Casimir inequalities for a spin-3/2 Heisenberg strip with two sites, one pentagon and one hexagon per cell

Each cell n ∈ ℤ has spins aₙ and bₙ of length 3/2 (ħ = 1), and

H = Σₙ [aₙ·aₙ₊₁ + aₙ·bₙ₊₁ + bₙ·aₙ₊₂].

Bound the ground-state energy per cell, e, in exact rationals by adding angular momenta.

Bounds are rounded outwards (lower ones down, upper ones up), but a fraction's decimal after ≈ is rounded to the nearest. The gap and percentages come from the printed bounds, and the one after “at most” is rounded up.

Averaged over n, let x = ⟨aₙ·aₙ₊₁⟩ and y = ⟨aₙ·bₙ₊₁ + bₙ·aₙ₊₂⟩/2, so that e = x + 2y. A block here is two groups of spins, with one coupling inside each and one between them. The pairs in a group of total length A add up to [A(A + 1) − Σs(s + 1)]/2, and groups of lengths A ≥ B have a scalar product in [−B(A + 1), AB]. A block's lowest level, averaged over its images under the lattice's symmetries, is a linear inequality on the means, and a linear program combines these.

Single bonds give x ≥ −15/4 and y ≥ −15/4, so e ≥ −15/4 − 15/2 = −45/4 = −11.25.

Blocks of three spins:
- a₁·(a₂ + b₂) ≥ −3/2×(3 + 1), so x + y ≥ −6 (the last optimum had −15/2).
- b₂·(a₁ + a₄) ≥ −3/2×(3 + 1), so y ≥ −3 (was −15/4).
Then e = (x + y) + y ≥ −6 − 3 = −9. An optimal point is x = −3, y = −3.

Blocks of four spins:
- a₃·(b₁ + a₂ + b₄) ≥ −3/2×(9/2 + 1), so x + 2y ≥ −33/4 (was −9).
Then e = (x + 2y) ≥ −33/4 = −8.25. An optimal point is x = −11/4, y = −11/4. Such blocks of five or six gain nothing in x and y alone.

Bring in the uncoupled p = ⟨aₙ·bₙ + bₙ·aₙ₊₁⟩/2, q = ⟨aₙ·bₙ₊₂ + bₙ·aₙ₊₃⟩/2 and r = ⟨bₙ·bₙ₊₃⟩, which must cancel in the end:
- With b₁ + a₂ + b₄ of length ½, 3/2, 5/2, 7/2 or 9/2, 3 a₃·(b₁ + a₂ + b₄) + b₁·a₂ + b₁·b₄ + a₂·b₄ is at least −9, −15, −17, −18 or −18, so 3x + 6y + p + q + r ≥ −18.
- With a₁ + a₂ of length 0, 1, 2 or 3, −4 b₁·(a₁ + a₂) + 3 a₁·a₂ is at least 0 − 45/4 = −45/4, −6 − 33/4 = −57/4, −12 − 9/4 = −57/4 or −18 + 27/4 = −45/4, so 3x − 8p ≥ −57/4.
- With b₁ + a₂ of length 0, 1, 2 or 3, −2 b₄·(b₁ + a₂) + b₁·a₂ is at least 0 − 15/4 = −15/4, −3 − 11/4 = −23/4, −6 − 3/4 = −27/4 or −9 + 9/4 = −27/4, so p − 2q − 2r ≥ −27/4.
Then e = (16/57)(3x + 6y + p + q + r) + (1/19)(3x − 8p) + (6/19)y + (8/57)(p − 2q − 2r) ≥ −96/19 − 3/4 − 18/19 − 18/19 = −585/76 ≈ −7.6974. An optimal point is x = −129/76, y = −3, p = 87/76, q = 129/76, r = 9/4.

Bring in the uncoupled t = ⟨aₙ·aₙ₊₂⟩, which must cancel in the end:
- With b₁ + a₂ + a₄ + b₄ of length 0, 1, 2, 3, 4, 5 or 6, 4 a₃·(b₁ + a₂ + a₄ + b₄) + b₁·a₂ + b₁·a₄ + b₁·b₄ + a₂·a₄ + a₂·b₄ + a₄·b₄ is at least −15/2, −33/2, −45/2, −51/2, −55/2, −57/2 or −57/2, so 8x + 8y + 2p + 2q + r + t ≥ −57/2.
- With b₁ + a₃ of length 0, 1, 2 or 3, −2 a₁·(b₁ + a₃) + 3 b₁·a₃ is at least 0 − 45/4 = −45/4, −3 − 33/4 = −45/4, −6 − 9/4 = −33/4 or −9 + 27/4 = −9/4, so 3y − 2p − 2t ≥ −45/4.
- With b₁ + b₄ of length 0, 1, 2 or 3, 2 a₃·(b₁ + b₄) + b₁·b₄ is at least 0 − 15/4 = −15/4, −5 − 11/4 = −31/4, −9 − 3/4 = −39/4 or −12 + 9/4 = −39/4, so 4y + r ≥ −39/4.
Then e = (4/35)(8x + 8y + 2p + 2q + r + t) + (1/35)(3x − 8p) + (16/35)y + (2/35)(3y − 2p − 2t) + (4/35)(4y + r) + (4/35)(p − 2q − 2r) ≥ −114/35 − 57/140 − 48/35 − 9/14 − 39/35 − 27/35 = −1059/140 ≈ −7.5643. An optimal point is x = −219/140, y = −3, p = 669/560, q = 1929/1120, r = 9/4, t = −39/560.

All two-group blocks of up to six among seven consecutive spins (ordered a₁, b₁, a₂, …), with 9 unknowns, give e ≥ −7.5035 from 9 inequalities, a separate certificate that is not printed. The uncoupled p, q, r and t were picked with hindsight, by trying subsets of the means in this program's certificate.

From above, take products of blocks in which two groups at full length are coupled to their least total spin. The projection theorem gives the moments, and a bond between blocks has their product. Periods of 1, 2, 3 and 4 cells were searched.
- Single spins, repeated every three cells: point a₁, b₁, b₃ up and a₂, b₂, a₃ down. Then x = (−2×9/4 + 9/4)/3 = −3/4 and y = −9/4, so e ≤ −21/4 = −5.25.
- Pairs: nothing lower was found.
- Up to five spins, repeated every three cells: couple a₁ + a₃ + b₃ (spin 9/2) with a₂ to total spin 3, pointing up, so that, for example, ⟨a₁·a₂⟩ = −11/4, ⟨aᶻ₁⟩ = 11/8 and ⟨aᶻ₂⟩ = −9/8; point b₁, b₂ down. Then x = (−2×11/4 + 121/64)/3 = −77/64 and y = (−4×33/16 − 11/4 − 99/64)/6 = −803/384, so e ≤ −517/96 ≈ −5.3854.

Numerically, locally translation-invariant density matrices on 6 spins certify e ≥ −8.168 (1 s for the best cluster tried), and a matrix-product state of bond dimension 32 certifies e ≤ −6.670 (2 s). The gap between the rational bounds −7.5035 (from all two-group blocks) and −517/96 is 2.12, about 32% of |e| ≈ 6.670. By the numerical bounds, the rational lower bound's own error is at most 40% of that gap.

The matrix-product state has x = −1.361, y = −2.655, p = 0.982, q = 1.119, r = 1.944 and t = −0.715 (uncertified). Its excess over −1059/140, which includes its own error, is the sum of each inequality's slack times its multiplier:

inequality | slack | multiplier | product
8x + 8y + 2p + 2q + r + t ≥ −57/2 | 1.803 | 4/35 | 0.206
3x − 8p ≥ −57/4 | 2.311 | 1/35 | 0.066
y ≥ −3 | 0.345 | 16/35 | 0.158
3y − 2p − 2t ≥ −45/4 | 2.751 | 2/35 | 0.157
4y + r ≥ −39/4 | 1.074 | 4/35 | 0.123
p − 2q − 2r ≥ −27/4 | 1.606 | 4/35 | 0.184

These products, from the rounded means, add up to 0.894.

With coupling J on the y bonds, e = x + 2Jy. Keep to coupled pairs. Other blocks then matter too:
- a₂·(a₁ + a₃) ≥ −3/2×(3 + 1), so x ≥ −3.
- a₂·(a₁ + a₃ + b₃) ≥ −3/2×(9/2 + 1), so 2x + y ≥ −33/4.
- a₃·(b₁ + a₂ + a₄ + b₄) ≥ −3/2×(6 + 1), so x + y ≥ −21/4.

J | optimal x, y | e ≥
0 to 1/2 | −3, −9/4 | −3 − (9/2)J
1/2 to 4 | −9/4, −3 | −9/4 − 6J